O(3) quantum rotors on the body-centred cubic lattice

Each site of the infinite body-centred cubic lattice has a unit vector n with 3 components, whose squared angular momentum L² has levels l(l + 1). A site has 8 neighbours.
H = ½ Σ L_i² − ¼ Σ_⟨ij⟩ n_i·n_j.
Bound the ground-state energy per site, e.

Bounds are rounded outwards (lower ones down, upper ones up). Gaps come from the printed bounds.

Write the coupling as −n·γn, where the matrix γ has 1/8 on bonds. Then −1 ≤ γ ≤ 1, and dropping L² gives e ≥ −1. Next give each bond the share |γ_ij| of its ends' kinetic energy. Its ground state is rotation invariant, and there it is |γ_ij| times the pendulum L² − 2 cos θ, with cos θ = n_i·n_j, which is tridiagonal on the zonal harmonics C_l, since cos θ C_l = ((l + 1)C_(l+1) + l C_(l−1))/(2l + 1). Its off-diagonal entries are negative, so putting any positive numbers in place of the C_l bounds it by the least ratio of a row's value to its C_l. Successive ratios C_l/C_(l−1) = 0.279, 0.124, 0.0751, 1, 1, … give at least −0.558. The shares add up to ½ per site, so e ≥ −0.279.

Completing a square gives L_i² ≥ div F_i − F_i² for any tangent field F_i. For a matrix B = b(γ), let F_i be the part of (Bn)_i tangent to the sphere, and s = n_i·(Bn)_i. Then L_i² ≥ 2(B_ii − s) + s² − (Bn)_i², and s² − 2s ≥ −1. What is left of H is a quadratic form in unit vectors, which its extreme eigenvalue bounds, so
e ≥ tr b − 1/2 − ½ max(b² + 2γ),
with the trace taken per site and the maximum over −1 ≤ γ ≤ 1. Closed walks give tr γ² = 8/8² = 1/8, tr γ⁴ = 216/8⁴ and tr γ⁶ = 8000/8⁶, while tr γ = tr γ³ = tr γ⁵ = 0.
b = 1.381 − 0.724γ has tr b = 1.381 and b² + 2γ = 1.907161 + 0.000312γ + 0.524176γ² ≤ 2.4317, so e ≥ −0.335.
b = 1.435 − 0.76γ − 0.408γ² has tr b = 1.384 and b² + 2γ = 2.059225 − 0.1812γ − 0.59336γ² + 0.62016γ³ + 0.166464γ⁴ ≤ 2.0715, so e ≥ −0.152.
b = 1.425 − 0.702γ − 0.334γ² − 0.214γ³ has tr b = 1.38325 and b² + 2γ = 2.030625 − 0.0007γ − 0.459096γ² − 0.140964γ³ + 0.412012γ⁴ + 0.142952γ⁵ + 0.045796γ⁶ ≤ 2.0307, so e ≥ −0.133.
The spherical model's b = √(2 − 2γ) has tr b ≥ 1.3873 by Gauss quadrature, so e ≥ −0.113, which is the spin-wave energy less 1/2.

From above, independent rotors with |ψ|² = exp(κ cos θ) have ⟨cos θ⟩ = m(κ) = coth κ − 1/κ and energy ¼κm − m². At κ = 1.5, m = 0.4381 and e ≤ −0.027. Let h = 2γn. The Jastrow state |ψ|² = exp(½β Σ n·h) has, by parts, the energy (¼β − ½)⟨n·h⟩. Take β = 0.84. Given the neighbours, n·h has the mean |h|m(β|h|). As m(x)/x falls, |h| ≤ 2, and ⟨h²⟩ ≥ 1/2 by Griffiths' inequality, ⟨n·h⟩ ≥ ¼m(1.68) ≥ 0.1191, and e ≤ −0.034. Let |ψ|² be the distribution of the directions of Gaussian vectors, each component with covariance R = (2 + 0.06 − 2γ)^(−1/2). Their correlation ρ ≥ 0.0872 across bonds gives ⟨n_i·n_j⟩ = (8/(3π))ρ ₂F₁(½, ½; 5/2; ρ²) ≥ 0.0740. The kinetic energy is ⅛ of the Fisher information under rotations, which forgetting the lengths can't raise. So it is at most ¾(R_ii (R⁻¹)_ii − 1) ≤ 0.0410, and e ≤ 0.0410 − 0.0740 ≤ −0.033.

The table collects the lower bounds, by the degree of b. Gaps to −0.034 are relative to the best trial state's |e|, 0.034.
method | e ≥ | gap | seconds
single bonds | −0.279 | 721% | –
degree 1 | −0.335 | 885% | 0.006
degree 2 | −0.152 | 347% | 0.008
degree 3 | −0.133 | 291% | 0.008
degree 5 | −0.119 | 250% | 0.02
degree 8 | −0.114 | 235% | 0.05
square root | −0.113 | 232% | 0.1
So −0.113 ≤ e ≤ −0.034. Second-order perturbation theory gives −(4 × 1/16)/6 ≈ −0.042, which isn't excluded. Spin waves give −1 + 1.387 ≈ 0.39, above a trial state.

With the coupling scaled, and the better lower bound's gap relative to the size of the upper bound:
factor | e ≥ (bonds) | e ≥ (square root) | e ≤ | state | gap
1/8 | −0.00520 | −0.00099 | −0.00064 | Jastrow | 55%
1/4 | −0.02056 | −0.00397 | −0.00256 | Jastrow | 55%
1/2 | −0.0791 | −0.0169 | −0.0098 | Jastrow | 72%
2 | −0.854 | −0.539 | −0.401 | product | 34%
4 | −2.262 | −1.726 | −1.560 | product | 11%
16 | −12.260 | −10.951 | −10.723 | product | 2.1%